Glauber dynamics of a lattice gas on the ruby lattice 3.4.6.4

Every site of the ruby lattice 3.4.6.4 (each site has 2 hexagon bonds and 2 triangle bonds) has a particle (●) or none (○). A configuration's weight has a factor 1/3 per hexagon bond with both ends occupied, 0 per triangle bond with both ends occupied and 2/3 per particle. At rate 1 each site is redrawn given the rest. Bound the generator's least nonzero decay rate Δ, for all large periodic systems whose sides are multiples of 6 cells.

All bounds and ranges are rounded outwards (lower limits down, upper ones up). The percentage width comes from the printed bounds.

Dobrushin's bound. A one-site difference between two coupled copies heals at rate 1. It spreads to a neighbour no faster than its influence, the total variation by which it changes that neighbour's law. So Δ ≥ 1 − Σ influence. Throughout, outside neighbours are treated as independent, even if shared or adjacent, which only adds cases. A site's law, as one neighbour (the partner) changes, with one row for each value of its odds:
other neighbours | odds ●:○ without the partner | P(●) if the partner is ●, ○ | influence
hexagon bond:
hexagon ●, triangle ●● | 0:1 | 0, 0 | 0
hexagon ●, triangle ○○ | 2:9 | 2/29, 2/11 | 36/319
hexagon ○, triangle ○○ | 2:3 | 2/11, 2/5 | 12/55
triangle bond:
hexagon ●●, triangle ● | 0:1 | 0, 0 | 0
hexagon ●●, triangle ○ | 2:27 | 0, 2/29 | 2/29
hexagon ●○, triangle ○ | 2:9 | 0, 2/11 | 2/11
hexagon ○○, triangle ○ | 2:3 | 0, 2/5 | 2/5
Here 1 − (2·12/55 + 2·2/5) is −13/55, so it fails.

Pairs. Minus the generator is a sum H of projectors hₓ = 1 − (conditional average over site x), which commute unless adjacent, so H² ≥ H + Σ{h,h′} over bonds. Also {h,h′} ≥ −c(h + h′), with c the two sites' maximal correlation given the rest. The largest distinct values:
bond | their odds without each other | joint weights | c²
hexagon | 2:3, 2:3 | [[4,18], [18,27]] | 216²/(22·45·22·45) = 144/3025
triangle | 2:3, 2:3 | [[0,2], [2,3]] | 4²/(2·5·2·5) = 4/25
So the largest c on each bond equals the largest influence, and this gains nothing on Dobrushin.

Clusters. A semidefinite program shares the products in H² among the bonds and the connected sets of k sites, so that each set's Σb{h,h′} + Σah is ≥ 0 for every boundary. Then Δ ≥ 1 − Σa, summed over the sets that contain a site.
k | shapes | boundary cases | Δ ≥ (each a constant) | Δ ≥ (each a depends on the neighbours) | unknowns in the latter | seconds
2 | 2 | 14 | fails (≈ −0.24) | fails (≈ −0.023) | 7 | 0.02
3 | 3 | 70 | 0.201 | 0.302 | 34 | 0.08
4 | 7 | 335 | 0.269 | 0.341 | 99 | 0.7
Without the positive products of non-neighbours, k = 4 gives 0.301.

Upper bound. Δ ≤ ⟨H²⟩/⟨H⟩ for any test function. Take Σεₓuₓ, with u = 1, 0 on ●, ○ and ε having phases in multiples of π/3 whose differences have mean cosine −1 on hexagon bonds and −1/2 on triangle bonds (averaging over the pattern's symmetric images gives every such bond that mean). With dₓ = hₓuₓ, the ratio is 1 + 2Σ_bonds Re(ε*ε′)⟨dd′⟩/Σ_sites |ε|²⟨d²⟩. Each average lies between its extremes over all boundary conditions of a surrounding patch:
patch | ⟨d²⟩ | ⟨dd′⟩ hexagon | ⟨dd′⟩ triangle | Δ ≤
8 sites (0.02 s) | 0.095 to 0.193 | 0.0091 to 0.0323 | 0.0269 to 0.0641 | 0.767
10 sites (0.02 s) | 0.1 to 0.18 | 0.0091 to 0.0294 | 0.0273 to 0.0546 | 0.748
14 sites (0.04 s) | 0.101 to 0.135 | 0.0101 to 0.0207 | 0.0303 to 0.0451 | 0.626
20 sites (0.7 s) | 0.112 to 0.134 | 0.0102 to 0.0147 | 0.032 to 0.0417 | 0.609
Per cell, the last is 1 + (−12·0.0102 − 6·0.032)/(6·0.134). So 0.341 ≤ Δ ≤ 0.609, a width of 44% of the upper bound.